Energy bounds for the spin-½ Ising–Heisenberg chain with random bonds

An infinite chain has spins Sₙ of length ½ (ħ = 1). A bond of type A adds SᶻₙSᶻₙ₊₁ to H, and one of type B adds 0.25 Sₙ·Sₙ₊₁. Each bond is independently A with probability 1/3. Bound the ground-state energy per site, e.

Bounds are rounded outwards (lower ones down, upper ones up). Gaps and percentages come from the printed numbers.

Share each term equally among the windows of three spins that hold it. H is the sum of the windows' operators, so e is at least the mean of their lowest levels.

bonds | frequency | operator | lowest level
AA | 1/9 | 0.5 Sᶻ₁Sᶻ₂ + 0.5 Sᶻ₂Sᶻ₃ | −0.25
AB | 2/9 | 0.5 Sᶻ₁Sᶻ₂ + 0.125 S₂·S₃ | −(1 + 2√5)/32 ≈ −0.1710
BA | 2/9 | 0.125 S₁·S₂ + 0.5 Sᶻ₂Sᶻ₃ | −(1 + 2√5)/32 ≈ −0.1710
BB | 4/9 | 0.125 S₁·S₂ + 0.125 S₂·S₃ | −0.125

So e ≥ −0.1594.

On four spins equal shares give −0.1626. Shares may depend on the word, if they still add up along the chain. These optimized and rounded ones do better:

bonds | frequency | operator | lowest level
AAA | 1/27 | Sᶻ₂Sᶻ₃ | −0.25
AAB | 2/27 | 0.58 Sᶻ₂Sᶻ₃ + 0.03 S₃·S₄ | −(3 + 10√34)/400 ≈ −0.1533
ABA | 2/27 | 0.42 Sᶻ₁Sᶻ₂ + 0.18 S₂·S₃ + 0.42 Sᶻ₃Sᶻ₄ | −(9 + 6√58)/200 ≈ −0.2735
ABB | 4/27 | 0.42 Sᶻ₁Sᶻ₂ + 0.16 S₂·S₃ + 0.07 S₃·S₄ | −0.1962
BAA | 2/27 | 0.04 S₁·S₂ + 0.58 Sᶻ₂Sᶻ₃ | −(2 + √857)/200 ≈ −0.1564
BAB | 4/27 | 0.04 S₁·S₂ + 0.16 Sᶻ₂Sᶻ₃ + 0.03 S₃·S₄ | −(7 + 2√113)/400 ≈ −0.0707
BBA | 4/27 | 0.06 S₁·S₂ + 0.14 S₂·S₃ + 0.42 Sᶻ₃Sᶻ₄ | −0.1825
BBB | 8/27 | 0.06 S₁·S₂ + 0.12 S₂·S₃ + 0.07 S₃·S₄ | −0.1251

So e ≥ −0.1562.

From above, cut the chain into blocks in symmetrized ground states, so that cut bonds average to zero. For example, open blocks have ground energies −0.250 for A, −0.188 for B, −0.750 for AAA, −0.592 for AAB, −0.578 for ABA, −0.468 for ABB, −0.479 for BAB and −0.404 for BBB. Cuts chosen from left to right, each after seeing the bonds of the longest allowed block and the next bond, give e ≤ −0.104 for blocks of up to 2 spins, −0.127 for 4, −0.134 for 6, −0.138 for 8 and −0.1399 for 10.

In the optimized lower bounds below, each window may pass to the next any operator on their common spins, which can beat the shares printed above. A gap is the distance to −0.1399, as a fraction of |e| ≈ 0.1399.

spins | words | equal shares | gap | optimized | gap | time
3 | 4 | −0.1594 | 14% | −0.1594 | 14% | 0.1 s
4 | 8 | −0.1626 | 16% | −0.156 | 12% | 0.6 s
5 | 16 | −0.155 | 11% | −0.150 | 7.2% | 2 s
6 | 32 | −0.156 | 12% | −0.1491 | 6.6% | 14 s

Hence −0.1491 ≤ e ≤ −0.1399. The lower bound comes from the optimized windows of six spins in this table, by a separate certificate that is not printed. As an uncertified estimate, a matrix-product state on a typical sample of 1500 bonds has −0.147 per site, which suggests that roughly 77% of this gap is the upper bound's.